Eleven impenetrable particles of unequal masses

Point particles of masses 1, 1, 2, 6, 3, 2, 1, 2, 6, 6 and 3 keep that order in a hard box of length 1. H = −Σ(1/mᵢ)∂ᵢ², and ψ vanishes at every contact, so this is a billiard in an 11-simplex. Bound its ground energy E, in units of π².

Bounds are rounded outwards (lower ones down, upper ones up). Percentages come from the printed bounds.

Equal masses m are free fermions with E = 506/m, and adding mass lowers E, so 253/3 ≤ E ≤ 506.

Let s₀, …, s₁₁ be the gaps. Their product φ is positive, and its local energy Hφ/φ, whose minimum is a lower bound (Barta), is 2/(s₀s₁) + 2/(s₁s₂) + 1/(s₂s₃) + 1/(3s₃s₄) + 2/(3s₄s₅) + 1/(s₅s₆) + 2/(s₆s₇) + 1/(s₇s₈) + 1/(3s₈s₉) + 1/(3s₉s₁₀) + 2/(3s₁₀s₁₁). Apply AM–GM with the weights (8, 6, 5, 3, 5, 4, 7, 5, 3, 3, 6)/55. The resulting monomial is least at s = (8, 14, 11, 8, 8, 9, 11, 12, 8, 6, 9, 6)/110, so π²E ≥ 8×55³/(6¹⁸·7⁷·8⁴⁴·9¹⁸·10¹⁰·11²²·12¹²·14¹⁴·15⁵·18¹⁵)^(1/55), or E ≥ 143.8.

Dropping the kinetic energy of every (k + 1)-th particle turns it into a wall that may stand anywhere. A block between walls costs e/length², and by Hölder the blocks together cost at least (Σ∛e)³. Unequal blocks are triangles and tetrahedra, certified by finite elements. Their e and all cube roots are rounded down.

k | frozen particles | blocks' masses and e | cost
1 | 1, 3, 5, 7, 9, 11 | (1) 1; (6) 1/6; (2) 1/2; (2) 1/2; (6) 1/6 | (1 + 0.550 + 0.793 + 0.793 + 0.550)³ ≥ 50.08
1 | 2, 4, 6, 8, 10 | (1) 1; (2) 1/2; (3) 1/3; (1) 1; (6) 1/6; (3) 1/3 | (1 + 0.793 + 0.693 + 1 + 0.550 + 0.693)³ ≥ 105.7
2 | 1, 4, 7, 10 | (1, 2) 3.643; (3, 2) 2.062; (2, 6) 1.555; (3) 1/3 | (1.538 + 1.272 + 1.158 + 0.693)³ ≥ 101.2
2 | 2, 5, 8, 11 | (1) 1; (2, 6) 1.555; (2, 1) 3.643; (6, 6) 5/6 | (1 + 1.158 + 1.538 + 0.941)³ ≥ 99.70
2 | 3, 6, 9 | (1, 1) 5; (6, 3) 1.214; (1, 2) 3.643; (6, 3) 1.214 | (1.709 + 1.066 + 1.538 + 1.066)³ ≥ 155.6
3 | 1, 5, 9 | (1, 2, 6) 6.832; (2, 1, 2) 8.892; (6, 3) 1.214 | (1.897 + 2.071 + 1.066)³ ≥ 127.5
3 | 2, 6, 10 | (1) 1; (2, 6, 3) 4.622; (1, 2, 6) 6.832; (3) 1/3 | (1 + 1.665 + 1.897 + 0.693)³ ≥ 145.1
3 | 3, 7, 11 | (1, 1) 5; (6, 3, 2) 4.415; (2, 6, 6) 3.665 | (1.709 + 1.640 + 1.541)³ ≥ 116.9
3 | 4, 8 | (1, 1, 2) 11.25; (3, 2, 1) 8.116; (6, 6, 3) 3.054 | (2.240 + 2.009 + 1.450)³ ≥ 185.0

Each particle moves in k of its k + 1 rows, so E ≥ 50.08 + 105.7 ≥ 155.7, E ≥ (101.2 + 99.70 + 155.6)/2 ≥ 178.2 and E ≥ (127.5 + 145.1 + 116.9 + 185.0)/3 ≥ 191.5. From above, try Πsᵃ, with a power a for each gap.

gap | adjacent Σ1/m | a | Σ(1/m)/(2a − 1) | mean s
s₀ | 1 | 3/2 | 1/2 | 4/46.5 = 0.086
s₁ | 1 + 1 = 2 | 2 | 2/3 | 5/46.5 = 0.108
s₂ | 1 + 1/2 = 3/2 | 7/4 | 3/5 | 4.5/46.5 = 0.097
s₃ | 1/2 + 1/6 = 2/3 | 5/4 | 4/9 | 3.5/46.5 = 0.075
s₄ | 1/6 + 1/3 = 1/2 | 5/4 | 1/3 | 3.5/46.5 = 0.075
s₅ | 1/3 + 1/2 = 5/6 | 3/2 | 5/12 | 4/46.5 = 0.086
s₆ | 1/2 + 1 = 3/2 | 7/4 | 3/5 | 4.5/46.5 = 0.097
s₇ | 1 + 1/2 = 3/2 | 7/4 | 3/5 | 4.5/46.5 = 0.097
s₈ | 1/2 + 1/6 = 2/3 | 5/4 | 4/9 | 3.5/46.5 = 0.075
s₉ | 1/6 + 1/6 = 1/3 | 1 | 1/3 | 3/46.5 = 0.065
s₁₀ | 1/6 + 1/3 = 1/2 | 5/4 | 1/3 | 3.5/46.5 = 0.075
s₁₁ | 1/3 | 1 | 1/3 | 3/46.5 = 0.065

With Σ(2a + 1) = 46.5 and the fourth column's sum, Dirichlet's integral gives π²E ≤ 45.5×44.5×(1009/180)/4. A polynomial factor improves on it:

degree | terms | E ≤ | excess over 191.5 | time
0 | 1 | 287.5 | 50% | 8 ms
1 | 12 | 285.3 | 49% | 7 ms
2 | 78 | 262.5 | 37% | 20 ms
3 | 364 | 256.0 | 34% | 0.5 s

So 191.5 ≤ E ≤ 256.0, where the lower bound is that of k = 3. The last trial state has the mean gaps (0.087, 0.112, 0.101, 0.077, 0.070, 0.083, 0.100, 0.101, 0.077, 0.062, 0.069, 0.061).